Two strictly correlated electrons in a triple dot

In the continuous plane, the density ρ is a sum of normalized Gaussians ∝ exp(−a|r − R|²) with centres R on the z axis: weight 0.25 with a = 1 at z = 0, weight 1.5 with a = 1 at z = 1.5 and weight 0.25 with a = 0.5 at z = 5.5. At distance d the two electrons repel with 1/d. V is the least mean repulsion of any plan, a joint distribution of their positions with density ρ.

Bounds on V are rounded outwards (lower ones down, upper ones up). Percentages come from the printed numbers.

Let s be the distance from the z axis. Each electron has ⟨z⟩ = 1.812, a variance of 2.75 in z, and ⟨s²⟩ = 0.563. The mean d² is at most 4(2.75 + 0.563), which would need a fixed centre of mass. As 1/d is falling and convex in d², V ≥ 0.274, which misses by 32% of V (in percentages, the best upper bound below stands for V). Independent electrons would repel by 0.939 (uncertified).

Putting them on opposite sides of the axis keeps ρ and maximizes d² = (z − z′)² + (s + s′)², which leaves a transport problem in the half-plane of (z, s). On a mesh, a plan that pairs cells gives an upper bound. A bilinear Kantorovich potential with u(r) + u(r′) ≤ 1/d everywhere gives V ≥ ∫ρu. Both allow for the curvature of 1/d, at most 2/d³, inside the cells, and for the density beyond the mesh.
cells | V ≥ | V ≤ | gap/V | time
18×6 | 0.349 | 0.414 | 16% | 0.2 s
30×10 | 0.3910 | 0.4056 | 3.6% | 0.5 s
48×16 | 0.3987 | 0.4033 | 1.1% | 3 s
72×24 | 0.40079 | 0.40251 | 0.43% | 25 s
108×36 | 0.40150 | 0.40222 | 0.18% | 250 s

Moving the dots, with their shapes fixed (72×24 cells):
centres | V ≥ | V ≤
0, 0.375, 1.375 | 0.5180 | 0.5203
0, 0.75, 2.75 | 0.4738 | 0.4758
0, 2.25, 8.25 | 0.3558 | 0.3576

The rest is uncertified, from the finest mesh. For an electron at a given z, the table has the density per unit length, the mean number to its left, its partner's mean position and distance, u on and off the axis, and half the Hartree potential on the axis, which an independent partner would give. Only the potentials' slopes are comparable.
z | per length | number to the left | partner's z | distance | u, s = 0 | u, s = 0.6 | ½v_H
0 | 0.23 | 0.15 | 2.0 | 2.2 | 0.159 | 0.130 | 0.82
1 | 0.71 | 0.59 | 3.0 | 2.6 | 0.359 | 0.316 | 1.35
2 | 0.66 | 1.39 | 0.4 | 2.1 | 0.336 | 0.288 | 1.28
3 | 0.09 | 1.73 | 0.9 | 2.4 | 0.117 | 0.095 | 0.68
4 | 0.03 | 1.77 | 1.0 | 3.2 | −0.028 | −0.036 | 0.44
5 | 0.09 | 1.83 | 1.2 | 4.0 | −0.109 | −0.113 | 0.39
6 | 0.09 | 1.92 | 1.4 | 4.8 | −0.164 | −0.166 | 0.34

The plan has a correlation coefficient of −0.24 along the axis and −0.68 across it. Its mean d² is 8.715, against the limit of 13.3, and d has mean 2.758 and spread 1.1. With 0.43 electrons below z = 0.75, both lie on one side of it with probability 0.57; the least possible is 0.57, and independence gives 0.66.